Choosing N-representability conditions beyond P, Q and G: 7 electrons in 6 orbitals of nitrogen difluoride with its F1–N–F3 angle at 145°

Nitrogen difluoride (F₂N, SMILES F[N]F, with its heavy atoms numbered from the left), with its F1–N–F3 angle set to 145°. Bond lengths in Å: F1–N, N–F3 1.33. We keep 7 electrons in 6 atom-centred combinations of ROHF/6-31G* orbitals of the doublet, and freeze the other 18. They are 1 = sp(F1→N), 2 = sp(N→F1), 3 = sp(N→F3), 4 = sp(F3→N), 5 = p(F3), 6 = p(N).

H = Σ h_pq E_pq + ½ Σ (pq|rs)(E_pq E_rs − δ_qr E_ps), where E_pq = a_p†a_q + b_p†b_q, and a and b annihilate up and down electrons. Our bounds are for this finite model, defined by these rounded integrals, with h_pq = h_qp, (pq|rs) = (qp|rs) = (rs|pq) and all others zero. Repulsion integrals under 2 were replaced by their mean field. All energies are in millihartree.
h11 = −3204, h22 = −3646, h33 = −3819, h44 = −4375, h55 = −3879, h66 = −3389, h12 = −471, h13 = 23, h14 = −15, h23 = −145, h24 = 69, h34 = −483, h56 = −93
(11|11) = 1110, (11|22) = 546, (11|33) = 409, (11|44) = 259, (11|55) = 230, (11|66) = 442, (22|22) = 887, (22|33) = 732, (22|44) = 409, (22|55) = 351, (22|66) = 696, (33|33) = 887, (33|44) = 546, (33|55) = 440, (33|66) = 697, (44|44) = 1110, (44|55) = 882, (44|66) = 411, (55|55) = 923, (55|66) = 356, (66|66) = 721
(12|12) = 17, (13|13) = 3, (16|16) = 3, (23|23) = 63, (24|24) = 3, (25|25) = 2, (26|26) = 53, (34|34) = 17, (35|35) = 4, (36|36) = 58, (45|45) = 72, (46|46) = 2, (56|56) = 3
(11|12) = 14, (11|13) = −18, (11|14) = −6, (11|23) = −3, (11|24) = 12, (11|34) = −12, (11|56) = −10, (22|12) = 31, (22|13) = 3, (22|14) = −2, (22|23) = 9, (22|24) = 15, (22|56) = −8, (33|13) = 15, (33|14) = −2, (33|23) = 9, (33|24) = 3, (33|34) = 31, (33|56) = 5, (44|12) = −12, (44|13) = 12, (44|14) = −6, (44|23) = −3, (44|24) = −18, (44|34) = 14, (44|56) = 2, (55|12) = −10, (55|13) = 9, (55|14) = −3, (55|24) = −15, (55|34) = −4, (55|56) = −5, (66|12) = 4, (66|13) = 8, (66|14) = −2, (66|23) = −9, (66|24) = 9, (66|34) = 6, (66|56) = −3
(12|13) = −2, (12|23) = 4, (12|24) = 2, (13|23) = −4, (13|34) = 2, (15|45) = −2, (16|26) = −2, (23|24) = −4, (23|34) = 4, (24|34) = −2, (25|26) = −3, (26|35) = 2, (26|36) = 16, (26|45) = 2, (34|56) = 5, (35|36) = 7, (35|45) = 3, (35|46) = 2, (36|45) = 13, (36|46) = 2, (45|46) = 4

How cheaply can we bound the energy E of the lowest doublet to within 0.5? The variational 2-RDM (two-electron reduced density matrix) lower bound, or bootstrap, is a semidefinite program. Its unknowns are the one- and two-body moments (expectation values), and it minimizes ⟨H⟩ under conditions that the true state meets. The moments that it finds, the minimizer, need not be those of any state. They can be taken real, and averaged over spin rotations and the changes of orbitals' signs that leave H unchanged. For an open shell, averaging over rotations makes the program smaller but the bound weaker. We start with the sum rules ⟨N⟩ = 7, ⟨E_pq N⟩ = 7⟨E_pq⟩ and ⟨S²⟩ = ¾, and with ⟨O†O⟩ ≥ 0 for every O that removes two electrons (the P condition), adds two (Q) or moves one (G). At each step we try further conditions, going on to larger ones, up to a limit, if none gains much. We shortlist them by their results, and from that list keep the cheapest that meets the target, or else the cheapest that gains at least three quarters as much as the best.

For orbital 1, say, α1 = a1†a1, β1 = b1†b1, α1′ = 1 − α1, n1 = E11, m1 = 2 − n1, q1 = n1 − 1, S1 is its spin, and z1 and s1 project on zero and single occupation. A configuration lists the number of electrons in each orbital. The upper bound comes from a trial state, here the lowest doublet eigenvector, at −17378.44. Its main configurations, with their weights rounded down, are 111121 30.0%, 201121 17.9%, 110221 17.3%, 200221 9.0%, 112021 5.1%, 021121 4.8%. Numbers are computed in floating point unless they are called proved. Proved bounds are rounded outwards. Unproved energies and gains can be off by 1 in their last digit, as we round them so that they add up. Working uses the printed numbers, an expectation value given without working uses the unrounded moments, and a 0 may be a small number rounded.

Step 1. P, Q and G give −17385.15, which leaves a gap of 6.71. We show a few of the moments, rounded, in units of 10⁻⁴. We mostly pick ones that differ a lot from the trial state's, or that a test below depends on.
moment | meaning | trial state | minimizer
q6 | excess electrons in p(N) | 758 | 703
s6 | p(N) singly occupied | 9238 | 9254
S2·S6 | spin correlation of sp(N→F1) and p(N) | 247 | 386
S3·S6 | spin correlation of sp(N→F3) and p(N) | 248 | 522
S4·S6 | spin correlation of sp(F3→N) and p(N) | −267 | −580
E32 | an electron from sp(N→F1) to sp(N→F3) | 702 | 722
E62E36 | electrons from sp(N→F1) to p(N) and from p(N) to sp(N→F3) | −537 | −875
Against the trial state, the minimizer changes the terms of H that move no electrons by −11.5. Among the others, it saves most on moving an electron from sp(N→F1) to sp(N→F3) (−1.7), then an electron from p(F3) to p(N) (−0.7), then an electron from sp(F1→N) to sp(N→F3) (−0.5).

Erdahl's T1 condition is ⟨O†O + OO†⟩ ≥ 0 for any sum O of products of three annihilators. The three-body terms cancel. T2 is like T1, but for products of a creator followed by two annihilators. The negative eigenvalues of the whole T1 matrix, over spin orbitals, add up to −806 in those units, with most weight on products of the orbitals 126 (14%), 346 (12%), 234 (8%) and 123 (7%). Those of T2 add up to −3236, led by 6†34 (4%), 3†36 (4%), 6†12 (4%) and 3†34 (4%).

To find the numbered tests, we scan thousands of simple inequalities at the minimizer, and pick a few that it breaks, favouring short ones with a large estimated gain. For contrast, we sometimes add one that it meets.

(1) X = m5 − q6, or 3 less the electrons in p(F3) and p(N), takes integer values, so X² ≥ X.
⟨X⟩ = ⟨m5 − q6⟩ = 801 − 703 = 98
⟨X²⟩ = ⟨1 + m5 + 2 z5 − s6 − 2 m5q6⟩ = 10000 + 801 + 2(4) − 9254 − 2(764) = 27
⟨½X(X − 1)⟩ = ½(27) − ½(98) = −35.5, which is impossible. The trial state gives 4.3.

(2) This tests the amplitude for moving an electron from sp(N→F1) to sp(N→F3) with the T1 operators u = a1a2b6, v = a1b2a6 and w = a1b3a6, writing (u,v) for ⟨u†v + vu†⟩.
(u,u) = ⟨α1α2β6 + α1′α2′β6′⟩ = ⟨1 − α1 − α2 − β6 + α1α2 + α1β6 + α2β6⟩ = 14
(v,v) = ⟨α1β2α6 + α1′β2′α6′⟩ = ⟨1 − α1 − β2 − α6 + α1β2 + α1α6 + β2α6⟩ = 2627
(w,w) = ⟨α1β3α6 + α1′β3′α6′⟩ = ⟨1 − α1 − β3 − α6 + α1β3 + α1α6 + β3α6⟩ = 2118
(u,v) = ⟨−a2†b6†b2a6⟩ = 257
(u,w) = ⟨−a6†b3†b6a2⟩ = 158
(v,w) = ⟨−b3†b2 + b3†b2α1 + b3†b2α6⟩ = 3
For O = 12u − v − w, (O,O) = 144(14) + 2627 + 2118 − 24(257) − 24(158) + 2(3) = −3193, which is impossible. The trial state gives 3565. Mixing in 3193/6758 ≈ 47% of the trial state would repair it, so alone it can close at most that much of the gap.

Braces limit O to some orbitals. Three sets in braces give the orbitals for each of O's three factors. Doublet or quartet limits O to that spin. We can ask that a few orbitals have a positive reduced density matrix, with only the electron numbers and spins that the other orbitals can complete. Its higher moments are new unknowns, shared with any other condition on those orbitals.
A condition's cost is its number of Lagrange multipliers: one for an equation or inequality, and r(r + 1)/2 for each spin block with r rows, which makes 2034 for P, Q and G. Its least eigenvalue is that of its matrix at the current minimizer, in the moments' units, with a row for each distinct product of operators. Its gain is the rise in the bound when we add it and solve again. A density matrix has a row for each allowed state. Higher moments are chosen to make the least eigenvalue as large as possible, even where kept conditions share them.
To search for good orbitals for a type of condition, we estimate the gains of many choices, solve with up to three of the most promising, and list the best. Other candidates may just take the orbitals of a numbered test. In all we solve with 15 conditions, and list 8.
condition | cost | least eigenvalue | gain
(2) alone | 1 | – | 0.19
(2) with any coefficients | 6 | −22 | 0.20
(1) for every choice of orbitals | 15 | – | 0.30
T2 on {1,2} | 39 | 17 | 0.00
T2 on {6}†{1,4}{1,2,3} | 81 | −58 | 1.22
density matrix of {1,2,6} | 104 | −4.9 | 0.51
quartet T1 | 210 | −19 | 0.39
T1 on {1,2,3,4} | 220 | −28 | 1.18
We keep T2 on {6}†{1,4}{1,2,3}, and the gap falls to 5.49.

Step 2.
moment | meaning | trial state | minimizer
q2 | excess electrons in sp(N→F1) | −2382 | −2326
q2q3 | excess electrons in sp(N→F1) times excess electrons in sp(N→F3) | 371 | 241
S3·S6 | spin correlation of sp(N→F3) and p(N) | 248 | 437
S4·S6 | spin correlation of sp(F3→N) and p(N) | −267 | −498
E32 | an electron from sp(N→F1) to sp(N→F3) | 702 | 753

The negative eigenvalues of T1 add up to −793, led by 234 (13%), 123 (7%), 134 (7%) and 566 (7%). Those of T2 add up to −2757, led by 1†34 (3%), 3†34 (3%), 4†34 (3%) and 6†34 (3%).

(3) X = α1 + β1 + α2 + β2 + β3 + β4 − 3 takes integer values, so X(X − 1) ≥ 0.
⟨½X(X − 1)⟩ = ⟨6 − 3 α1 − 3 β1 − 3 α2 − 3 β2 − 3 β3 − 3 β4 + α1β1 + α1α2 + β1α2 + α1β2 + β1β2 + α1β3 + β1β3 + α1β4 + β1β4 + α2β2 + α2β3 + β2β3 + α2β4 + β2β4 + β3β4⟩ = −9, which is impossible. The trial state gives 23.1. So alone it can close at most 9/32.1 ≈ 28% of the gap.

(4) This tests the amplitude for moving an electron from sp(F1→N) to sp(F3→N) with the T1 operators u = a1a2a3 and v = a2a3a4.
(u,u) = ⟨α1α2α3 + α1′α2′α3′⟩ = ⟨1 − α1 − α2 − α3 + α1α2 + α1α3 + α2α3⟩ = 10000 − 6195 − 3837 − 3809 + 47 + 2385 + 1414 = 5
(v,v) = ⟨α2α3α4 + α2′α3′α4′⟩ = ⟨1 − α2 − α3 − α4 + α2α3 + α2α4 + α3α4⟩ = 10000 − 3837 − 3809 − 6233 + 1414 + 2413 + 56 = 4
(u,v) = ⟨−a4†a1 + a4†a1α2 + a4†a1α3⟩ = −(−304) + (−141) + (−146) = 17
For O = u − v, (O,O) = 5 + 4 − 2(17) = −25, which is impossible. The trial state gives 6.2.

We solve with 16 conditions, and list 8.
condition | cost | least eigenvalue | gain
(3) alone | 1 | – | 0.04
(4) with any coefficients | 3 | −13 | 0.15
T1 on {2,5,6} | 37 | −24 | 0.11
T2 on {1,2} | 39 | 18 | 0.00
density matrix of {1,2,3} | 104 | −0.83 | 0.50
quartet T1 | 210 | −22 | 0.32
T1 on {1,2,3,4} | 220 | −37 | 1.09
T2 on {2,3,4}†{1,2}{1,2,3} | 345 | −19 | 0.12
We keep T1 on {1,2,3,4}, and the gap falls to 4.40.

Step 3.
moment | meaning | trial state | minimizer
S2·S6 | spin correlation of sp(N→F1) and p(N) | 247 | 315
S3·S6 | spin correlation of sp(N→F3) and p(N) | 248 | 433
S4·S6 | spin correlation of sp(F3→N) and p(N) | −267 | −482
E65 | an electron from p(F3) to p(N) | 2555 | 2623
E62E36 | electrons from sp(N→F1) to p(N) and from p(N) to sp(N→F3) | −537 | −734

The negative eigenvalues of T1 add up to −518, led by 346 (14%), 126 (10%), 125 (8%) and 466 (7%). Those of T2 add up to −2250, led by 3†36 (3%), 4†46 (3%), 6†34 (3%) and 4†34 (3%).

(5) This tests the amplitude for moving an electron from sp(F1→N) to sp(N→F3) with the T1 operators u = a1a2b6, v = a1b3a6, w = b1a2a6 and x = a2a3b6.
(u,u) = ⟨α1α2β6 + α1′α2′β6′⟩ = ⟨1 − α1 − α2 − β6 + α1α2 + α1β6 + α2β6⟩ = 23
(v,v) = ⟨α1β3α6 + α1′β3′α6′⟩ = ⟨1 − α1 − β3 − α6 + α1β3 + α1α6 + β3α6⟩ = 2135
(w,w) = ⟨β1α2α6 + β1′α2′α6′⟩ = ⟨1 − β1 − α2 − α6 + β1α2 + β1α6 + α2α6⟩ = 3065
(x,x) = ⟨α2α3β6 + α2′α3′β6′⟩ = ⟨1 − α2 − α3 − β6 + α2α3 + α2β6 + α3β6⟩ = 2193
(u,v) = ⟨−a6†b3†b6a2⟩ = 115
(u,w) = ⟨−a1†b6†b1a6⟩ = −219
(u,x) = ⟨a3†a1 − a3†a1α2 − a3†a1β6⟩ = 152
(v,w) = ⟨−a1†b3†b1a2⟩ = −64
(v,x) = 0
(w,x) = ⟨a3†b6†b1a6⟩ = −2
For O = 16u − v + w − x, (O,O) = 256(23) + 2135 + 3065 + 2193 − 32(115) + 32(−219) − 32(152) − 2(−64) + 2(0) − 2(−2) = −2139, which is impossible. The trial state gives 2065. So alone it can close at most 2139/4204 ≈ 51% of the gap.

(6) W = 8 S3·S4 + 3 S4·S6 vanishes unless sp(F3→N) has an unpaired electron. If only orbital 3 has one too, W ≥ −6, and if only 6 has, W ≥ −9/4. If both have, W is 11/4 in the quartet and −25/4 or ¾ in the doublets. So W ≥ −(25/4) s4.
⟨(25/4) s4 + 8 S3·S4 + 3 S4·S6⟩ = (25/4)(5636) + 8(−4176) + 3(−482) = 371, so it holds. The trial state gives 988.

We solve with 29 conditions, and list 12. From a long list like this one we also drop some at random, but never the best of all.
condition | cost | least eigenvalue | gain
(5) alone | 1 | – | 0.09
T1 on {6}{1,2}{2,3} | 34 | −16 | 0.14
T2 on {1,2} | 39 | 17 | 0.00
quartet T1 on {1,2,3,4,6} | 55 | −3.1 | 0.01
T2 on {1,2,3}†{6}{1,2} | 99 | −23 | 0.10
density matrix of {1,2,3} | 104 | −0.46 | 0.28
density matrix of {1,2,4} | 104 | −0.41 | 0.19
T1 on {1,2,3,6} | 220 | −24 | 0.29
density matrices of {1,2,3}, {1,2,4}, {1,2,6} and {3,4,6} | 416 | −2.6 | 0.87
T1 on {1,2,3,5,6} | 875 | −36 | 0.67
density matrices of {1,2,3,6} and {2,3,4,6} | 1692 | −0.79 | 3.27
T2 on {1,2,3,4}†{1,2,4}{1,2,3,4} | 2130 | −15 | 0.54
We keep the density matrices of {1,2,3,6} and {2,3,4,6}, and the gap falls to 1.13.

Step 4.
moment | meaning | trial state | minimizer
S1·S5 | spin correlation of sp(F1→N) and p(F3) | −11 | −20
S2·S5 | spin correlation of sp(N→F1) and p(F3) | 10 | 21
S5·S6 | spin correlation of p(F3) and p(N) | 0 | −28
E32 | an electron from sp(N→F1) to sp(N→F3) | 702 | 721
E65 | an electron from p(F3) to p(N) | 2555 | 2597
Against the trial state, the minimizer changes the terms of H that move no electrons by −1.19. Among the others, it saves most on moving an electron from p(F3) to p(N) (−1.02), then an electron from sp(N→F1) to sp(N→F3) (−0.80).

The negative eigenvalues of T1 add up to −266, led by 126 (15%), 346 (14%), 466 (8%) and 356 (4%). Those of T2 add up to −883, led by 6†34 (6%), 6†12 (4%), 2†26 (4%) and 3†36 (4%).

We solve with 7 conditions, and list 4.
condition | cost | least eigenvalue | gain
T1 on {3,4,5,6} | 220 | −10 | 0.10
density matrices of {1,2,3}, {1,2,4}, {1,2,6} and {3,4,6} | 416 | −0.07 | 0.05
T2 on {1,2,4}†{2,6}{1,4,6} | 681 | −7.5 | 0.04
density matrix of {1,2,3,4} | 846 | −0.21 | 0.55
The last addition has cut the gain of the density matrices of {1,2,3}, {1,2,4}, {1,2,6} and {3,4,6} from 0.87 to 0.05. We keep the density matrix of {1,2,3,4}, and the gap falls to 0.58.

Step 5.
moment | meaning | trial state | minimizer
S2·S5 | spin correlation of sp(N→F1) and p(F3) | 10 | 21
S4·S5 | spin correlation of sp(F3→N) and p(F3) | 3 | 11
S5·S6 | spin correlation of p(F3) and p(N) | 0 | −23
E32 | an electron from sp(N→F1) to sp(N→F3) | 702 | 710
E65 | an electron from p(F3) to p(N) | 2555 | 2591

The negative eigenvalues of T1 add up to −196, led by 126 (18%), 346 (14%), 466 (9%) and 125 (8%). Those of T2 add up to −519, led by 6†34 (7%), 6†12 (6%), 2†26 (6%) and 3†36 (4%).

We solve with 7 conditions, and list 4.
condition | cost | least eigenvalue | gain
density matrix of {4,5,6} | 104 | −0.81 | 0.20
quartet T1 | 210 | −4.4 | 0.01
T1 on {3,4,5,6} | 220 | −7.8 | 0.06
T2 on {5,6}†{1,2,3,4}{1,2,3,4} | 606 | −23 | 0.07
We keep the density matrix of {4,5,6}, and the gap falls to 0.38.

T2′ extends T2 by letting each of its two squares add its own single annihilators, on any of the same orbitals, to O.
These five additions cost 2943, and meet the target. Leaving out each addition in turn would lose 0.00, 0.00, 2.22, 0.41 and 0.20. So T1 on {1,2,3,4}, the costliest that the target can spare, could now be dropped, which would save 220 and leave a gap of 0.38. For comparison, P, Q and G would leave 2.52 with all of T1 at a cost of 2695, or 0.13 with all of T2′ at a cost of 30201.

For the member of the multiplet with Sz = S, which S₊ annihilates, instead of the average over rotations, P, Q and G alone would cost 5772 and leave an energy gap of 2.25.

For the conditions that we kept, the Lagrange multipliers write H as a constant plus terms with nonnegative expectation values (a sum-of-squares certificate, too long to print). Rounding them and the trial state, checking in exact arithmetic and rounding the result outwards proves −17378.83 ≤ E ≤ −17378.44.
Evaluating the certificate in the trial state shows where the remaining gap is, rounded so as to add up: 0.05 in P, 0.05 in Q, 0.15 in G, 0.05 in the density matrices of {1,2,3,6} and {2,3,4,6}, 0.01 in the density matrix of {1,2,3,4} and 0.07 in the density matrix of {4,5,6}. The other conditions have under 0.01 each.